Temple's bound for H₆⁵⁺ as an octahedron

Nuclei 1–6 (charge 1) are 2.5 from the origin along ±x, ±y and ±z. They are held fixed. An electron in ℝ³, at distances r₁, …, r₆ from them, has H = −½Δ − 1/r₁ − … − 1/r₆ in atomic units. We enclose its ground energy E from a trial function's mean ⟨H⟩ and variance σ².

Bounds are rounded outwards (lower ones down, upper ones up), and gaps come from the printed numbers. Each basis's ⟨H⟩ and Eckart's numerator are rounded up, and ρ and Eckart's denominator down.

The point group Oh makes all 6 sites equivalent. The distances, which the sums use unrounded, are
site | to 1 | to 2 | to 3 | to 4 | to 5 | to 6 | others' charge/distance, summed | ⟨H⟩ in its 1s orbital
1 | 0 | 3.54 | 3.54 | 3.54 | 3.54 | 5 | 1.33 | −1.83

The ground state has no node, so the group leaves it unchanged, and all trial functions below are invariant too. If ρ is at most the next level of that symmetry, then ⟨(H−E)(H−ρ)⟩ ≥ 0, so E ≥ ⟨H⟩ − σ²/(ρ − ⟨H⟩) once ⟨H⟩ < ρ. Birman–Schwinger with N Sturmian shells on each of the 6 sites and a bounded tail certifies these floors under the first three such levels:
N | lowest | second | third | time
2 | −3.57 | −2.47 | −2.36 | 10 ms
4 | −2.24 | −1.62 | −1.31 | 9 ms
6 | −2.14 | −1.38 | −1.07 | 10 ms
8 | −2.13 | −1.36 | −0.970 | 10 ms
12 | −2.12 | −1.35 | −0.935 | 40 ms
20 | −2.116 | −1.344 | −0.9259 | 0.5 s
So take ρ = −1.35.

As a first trial function u, add up
10e^(−0.3rᵢ²) + 8e^(−2rᵢ²) for i = 1–6.
With T = −½Δ and V = T − H, normalized u has ⟨T⟩ = 0.319, ⟨V⟩ = 2.347, ‖Tu‖² = 0.510, 2⟨Tu,Vu⟩ = 2.324 and ⟨V²⟩ = 6.201. So ⟨H⟩ is in [−2.028, −2.027] and σ² = ‖Hu‖² − ⟨H⟩² ≈ 0.510 − 2.324 + 6.201 − 4.112, from unrounded integrals, is at most 0.275, which gives E ≥ −2.028 − 0.275/0.677 ≥ −2.44.

Now give each site Gaussians with exponents 0.015×2.5ʲ, j = 0–31 for s, 1–10 for p, 1–6 for d and 2–4 for f, and keep their combinations of that symmetry; the interval integrals take 3.1 s. Temple uses the Ritz vector, and Lehmann's bound is Temple's maximized over the basis, which grows in j or in angular momentum, whichever gives the smaller σ². The split is the percentage of σ² within 0.15 of a site, from 0.15 to 1.5, and beyond 1.5 (uncertified).
basis | size | ⟨H⟩ | σ² ≤ | split | Temple | Lehmann | its gap/(−E)
s, j≤3 | 4 | −1.992 | 0.278 | 28/48/24 | −2.43 | −2.36 | 17%
sp, j≤3 | 7 | −2.065 | 0.180 | 36/51/13 | −2.32 | −2.27 | 9.7%
sp, j≤6 | 13 | −2.105 | 0.153 | 81/13/6 | −2.31 | −2.24 | 6.4%
sp, j≤10 | 21 | −2.1073 | 0.0427 | 71/7/22 | −2.164 | −2.156 | 2.3%
sp, j≤15 | 26 | −2.1073 | 0.0157 | 22/18/60 | −2.129 | −2.121 | 0.65%
spd, j≤15 | 32 | −2.11459 | 0.00364 | 84/2/14 | −2.1194 | −2.1192 | 0.22%
spd, j≤20 | 37 | −2.114590 | 0.000898 | 35/9/56 | −2.11577 | −2.11544 | 0.040%
spdf, j≤20 | 40 | −2.114806 | 0.000327 | 94/1/5 | −2.11524 | −2.11523 | 0.020%
spdf, j≤25 | 45 | −2.1148068 | 5.09×10⁻⁵ | 63/4/33 | −2.114874 | −2.114871 | 0.0030%
spdf, j≤31 | 51 | −2.1148068 | 2.16×10⁻⁵ | 13/10/77 | −2.114836 | −2.114833 | 0.0012%
In the last row Temple's bound is 2.16×10⁻⁵/0.765 ≈ 2.8×10⁻⁵ under ⟨H⟩, and beats the Sturmian floor −2.116.

Raising the top exponent from 1.4×10⁶ to 1.3×10⁸ divides σ² by 6.4 and lifts Temple's bound by 0.00037, while the unrounded ⟨H⟩ moves by less than 10⁻⁹. In the row sp, j≤15, Lehmann's vector cuts Temple's error, measured from −2.1148068, 2.3-fold although only 96% of it is the wanted state; 4% is the last row's second Ritz state, at −1.34.

Leaving out some of the 51 functions moves the two unrounded bounds as follows:
left out | ⟨H⟩ rises by | Lehmann falls by
j>10 | 7.6×10⁻⁶ | 0.013
exponents up to 0.0375 | 2.5×10⁻⁶ | 4.3×10⁻⁶
p | 0.0036 | 0.0035
d | 0.0027 | 0.00054
f | 0.00022 | 0.00016

The second level's floor from N = 2, −2.47, is under E itself and can't serve as ρ. With ρ = −1.62 from N = 4, Temple's last gap would be 4.4×10⁻⁵ in place of 2.8×10⁻⁵. Ignoring symmetry, ρ couldn't exceed the first excited level, about −1.838 (uncertified), which would widen the gap at least 2.7-fold. Lehmann's method with two levels under ρ = −0.926 gives E ≥ −2.114824. Its floor for the second level of this symmetry, with the second Ritz value, puts that level in [−1.3436, −1.3422], which is [0.7712, 0.7727] above E. By Eckart's inequality, at most (⟨H⟩ − E)/(ρ − E) ≤ 1.8×10⁻⁵/0.764 ≤ 2.4×10⁻⁵ of the last Ritz vector's squared norm lies outside the true state. Altogether −2.114824 ≤ E ≤ −2.1148068.